Contact wells on a line

(a) A particle on the line has H = −d²/dx² − Σgᵢδ(x − xᵢ) (ħ²/2m = 1), with g = (2, 3/2, 1, 1, 1) at the points 0, 2, 4, 5, 7. Enclose the lowest energy E₀.
(b) As in (a), with g = (2, 3/2, 1, 3, 1).

Bounds are rounded outwards (lower ones down, upper ones up). Gaps and percentages come from the rounded numbers as printed.

(a) At fixed values v on the wells, the least ∫(ψ′² + κ²ψ²) is κv·Mv. A stretch of length L adds coth κL to M's diagonal at both ends and −1/sinh κL between them, and a half-line adds 1. So E₀ ≥ −κ² exactly when κM − diag g ≥ 0, and as no off-diagonal entry is positive it is enough that κ(Mv)ᵢ ≥ gᵢvᵢ for one positive v. Rational e^κ makes M rational.

κ = ln(7/2) gives (coth, 1/sinh) = (53/45, 28/45) for L = 1 and (2417/2385, 392/2385) for L = 2. With v = (1, 1, 1, 1, 1),
  (98/53) ln(7/2) ≥ 2, as (Mv)₁ = 4802/2385 − 392/2385 = 98/53
  (90/53) ln(7/2) ≥ 3/2, as (Mv)₂ = −392/2385 + 4834/2385 − 392/2385 = 90/53
  (670/477) ln(7/2) ≥ 1, as (Mv)₃ = −392/2385 + 1742/795 − 28/45 = 670/477
  (670/477) ln(7/2) ≥ 1, as (Mv)₄ = −28/45 + 1742/795 − 392/2385 = 670/477
  (98/53) ln(7/2) ≥ 1, as (Mv)₅ = −392/2385 + 4802/2385 = 98/53
so E₀ ≥ −ln²(7/2) > −1.570.

κ = ln 3 gives (coth, 1/sinh) = (5/4, 3/4) for L = 1 and (41/40, 9/40) for L = 2. With v = (2, 1, 1, 1, 1),
  (153/40) ln 3 ≥ 4, as (Mv)₁ = 81/20 − 9/40 = 153/40
  (11/8) ln 3 ≥ 3/2, as (Mv)₂ = −9/20 + 41/20 − 9/40 = 11/8
  (13/10) ln 3 ≥ 1, as (Mv)₃ = −9/40 + 91/40 − 3/4 = 13/10
  (13/10) ln 3 ≥ 1, as (Mv)₄ = −3/4 + 91/40 − 9/40 = 13/10
  (9/5) ln 3 ≥ 1, as (Mv)₅ = −9/40 + 81/40 = 9/5
so E₀ ≥ −ln²3 > −1.207.

κ = ln(11/4) gives (coth, 1/sinh) = (137/105, 88/105) for L = 1 and (14897/14385, 3872/14385) for L = 2. Then v = (2, 1, 0, 0, 0) has Mv = (54692/14385, 210/137, −3872/14385, 0, 0), and κv·Mv = (109384/14385 + 210/137) ln(11/4) < 8 + 3/2 = Σgv². So E₀ ≤ −ln²(11/4) < −1.023.

So −1.207 ≤ E₀ ≤ −1.023, a gap of 17% of |E₀|. Numerically (uncertified) E₀ ≈ −1.0894. On the same scale the lower bounds −1.570 and −1.207 miss it by 44% and 11%, and the upper by 6.1%.

(b) κ = ln 7 gives (coth, 1/sinh) = (25/24, 7/24) for L = 1 and (1201/1200, 49/1200) for L = 2. With v = (1, 1, 1, 1, 1),
  (49/25) ln 7 ≥ 2, as (Mv)₁ = 2401/1200 − 49/1200 = 49/25
  (48/25) ln 7 ≥ 3/2, as (Mv)₂ = −49/1200 + 1201/600 − 49/1200 = 48/25
  (171/100) ln 7 ≥ 1, as (Mv)₃ = −49/1200 + 817/400 − 7/24 = 171/100
  (171/100) ln 7 ≥ 3, as (Mv)₄ = −7/24 + 817/400 − 49/1200 = 171/100
  (49/25) ln 7 ≥ 1, as (Mv)₅ = −49/1200 + 2401/1200 = 49/25
so E₀ ≥ −ln²7 > −3.79.

κ = ln 5 gives (coth, 1/sinh) = (13/12, 5/12) for L = 1 and (313/312, 25/312) for L = 2. With v = (1, 1, 1, 3, 1),
  (25/13) ln 5 ≥ 2, as (Mv)₁ = 625/312 − 25/312 = 25/13
  (24/13) ln 5 ≥ 3/2, as (Mv)₂ = −25/312 + 313/156 − 25/312 = 24/13
  (59/78) ln 5 ≥ 1, as (Mv)₃ = −25/312 + 217/104 − 5/4 = 59/78
  (899/156) ln 5 ≥ 9, as (Mv)₄ = −5/12 + 651/104 − 25/312 = 899/156
  (275/156) ln 5 ≥ 1, as (Mv)₅ = −25/104 + 625/312 = 275/156
so E₀ ≥ −ln²5 > −2.60.

κ = ln(9/2) gives (coth, 1/sinh) = (85/77, 36/77) for L = 1 and (6577/6545, 648/6545) for L = 2. Then v = (0, 0, 1, 3, 0) has Mv = (0, −648/6545, 4622/6545, 498/85, −1944/6545), and κv·Mv = (4622/6545 + 1494/85) ln(9/2) < 1 + 27 = Σgv². So E₀ ≤ −ln²(9/2) < −2.26.

So −2.60 ≤ E₀ ≤ −2.26, a gap of 14% of |E₀|. Numerically (uncertified) E₀ ≈ −2.358. On the same scale the lower bounds −3.79 and −2.60 miss it by 61% and 10%, and the upper by 4.2%.